Magnetization steps of spins 1 on a sawtooth ring of 9 triangles

All 18 sites have spin s = 1. H = Σ J Sᵢ·Sⱼ over 27 bonds:
J = 3 on the path 1–2–…–18, 1–18
J = 1 on 1–3, 1–17, 3–5, 5–7, 7–9, 9–11, 11–13, 13–15, 15–17
Bound the lowest energy E(S) of each total spin. With M the total Sᶻ, which M are provably the ground state's in H − hM?

Bounds on E(S) are rounded outwards (lower ones down, upper ones up). Gaps, steps and percentages come from the printed numbers.

The polarized state has E(18) = 18×3 + 9×1 = 63. A magnon Σ uᵢS⁻ᵢ lowers this by ε if εuᵢ = Σⱼ J sⱼ(uᵢ − uⱼ). Here Σⱼ J sⱼ is 8 on {1,3,5,7,9,11,13,15,17} and 6 on {2,4,6,8,10,12,14,16,18}, which leads to ε(ε − 12)(ε² − 15ε + 45)²(ε⁶ − 42ε⁵ + 675ε⁴ − 5133ε³ + 18360ε² − 26325ε + 10125)² = 0. The largest ε is 12. With each spin split into 2s spins 1/2, magnons are bosons whose hard cores and SᶻSᶻ repulsion (J > 0) only raise the energy, so E(18 − k) ≥ 63 − 12k, and ε is the saturation field. A mode with this ε has u = 1 on {1,3,5,7,9,11,13,15,17} and −1 on {2,4,6,8,10,12,14,16,18}.

For S = 13, split H − 13M into solvable pieces and their symmetry images, whose minima add up to a lower bound. S(A) sums the spins on the sites A, and a ⊗ b → c gives the sizes of two spins and of their sum. M′ is a piece's own M:
  S₁·S₂ − 2M′ is least at 1 ⊗ 1 → 1: −1 − 2×1 = −3 [18 images]
  S₁·S(2,18) − 3M′ is least at 1 ⊗ 2 → 2: −1 − 3×2 = −7 [9 images]
  0.5 S(1,2,3)² − 3M′ is least at spin 2: 0.5×6 − 3×2 = −3 [9 images]
Bonds in several pieces get their full J: 3×1 = 3 on 1–2 (and bonds equivalent by symmetry). The pieces' fields total 3×3 + 2×2 = 13 on every site. Subtract the squares' s(s+1) terms, 27. The sum is −18×3 − 9×7 − 9×3 − 27 = −171, so at M = S, E(S) ≥ −171 + 13S.

A moment bound minimizes ⟨H⟩ requiring only ⟨O†O⟩ ≥ 0 for spin polynomials O of a given degree (at degree 3, scalars and vectors on connected sites), and that S² acts as S(S+1) in the moments used. From degree 2 it also uses two facts about a sector's lowest state: ⟨[H, Sᵢ·Sⱼ×Sₖ]⟩ = 0, and ⟨[O, [H, O]]⟩ ≥ 0 for O = Σ c Sᵢ·Sⱼ. At S = 13 the sizes are 13 (<0.1 s), 726 (3 s) and 1767 (8 s) moments. Certified bounds on E(S), with the pieces retuned for each S:
S | multiplets | magnons ≥ | pieces ≥ | degree 1 ≥ | degree 2 ≥ | degree 3 ≥ | trial ≤
17 | 17 | 51.00 | 50.00 | 11.99 | 49.68 | 50.91 | 51.00
16 | 153 | 39.00 | 37.00 | 0.66 | 37.03 | 38.88 | 39.08
15 | 951 | 27.00 | 24.00 | −10.01 | 25.06 | 27.01 | 27.36
14 | 4539 | 15.00 | 11.00 | −20.01 | 13.76 | 15.55 | 16.03
13 | 17,595 | 3.00 | −2.00 | −29.34 | 3.13 | 4.75 | 5.38
12 | 57,324 | −9.00 | −14.00 | −38.01 | −6.81 | −5.23 | −4.43
11 | 160,548 | −21.00 | −25.00 | −46.01 | −16.08 | −14.49 | −13.49
10 | 392,598 | −33.00 | −35.00 | −53.34 | −24.66 | −23.05 | −21.92
9 | 847,382 | −45.00 | −45.00 | −60.01 | −32.56 | −30.94 | −29.76
8 | 1,626,322 | −57.00 | −53.00 | −66.01 | −39.75 | −38.17 | −36.99
7 | 2,787,966 | −69.00 | −61.00 | −71.34 | −46.24 | −44.75 | −43.59
6 | 4,276,350 | −81.00 | −67.50 | −76.01 | −52.01 | −50.63 | −49.50
5 | 5,860,206 | −93.00 | −73.50 | −80.01 | −57.05 | −55.79 | −54.68
4 | 7,131,024 | −105.00 | −78.00 | −83.34 | −61.33 | −60.19 | −59.09
3 | 7,596,144 | −117.00 | −81.00 | −86.01 | −64.82 | −63.82 | −62.69
2 | 6,857,307 | −129.00 | −81.00 | −88.01 | −67.45 | −66.64 | −65.53
1 | 4,805,595 | −141.00 | −81.00 | −89.34 | −69.17 | −68.59 | −67.67
0 | 1,730,787 | −153.00 | −81.00 | −90.01 | −69.90 | −69.47 | −69.36

Relative to the spectrum's width, about 63 + 69.36 = 132.36, the worst gaps to the trial energies are 63% for magnons (at S = 0), 14% for pieces (at S = 4), 29% for degree 1 (at S = 17), 2.1% for degree 2 (at S = 9) and 0.89% for degree 3 (at S = 8).

M = S is lowest wherever its trial energy − hS is below the lower bound − hS′ of every other spin S′. That proves these steps below saturation:
  M = 0 between h = 0 and −68.59 + 69.36 = 0.77
This, at M = 0, spans 6.4% of the saturation field. The table leaves M = 1, 2, 3, 4, 5, 6, 7, 8, 9, 10, 11, 12, 13, 14, 15, 16 and 17 undecided.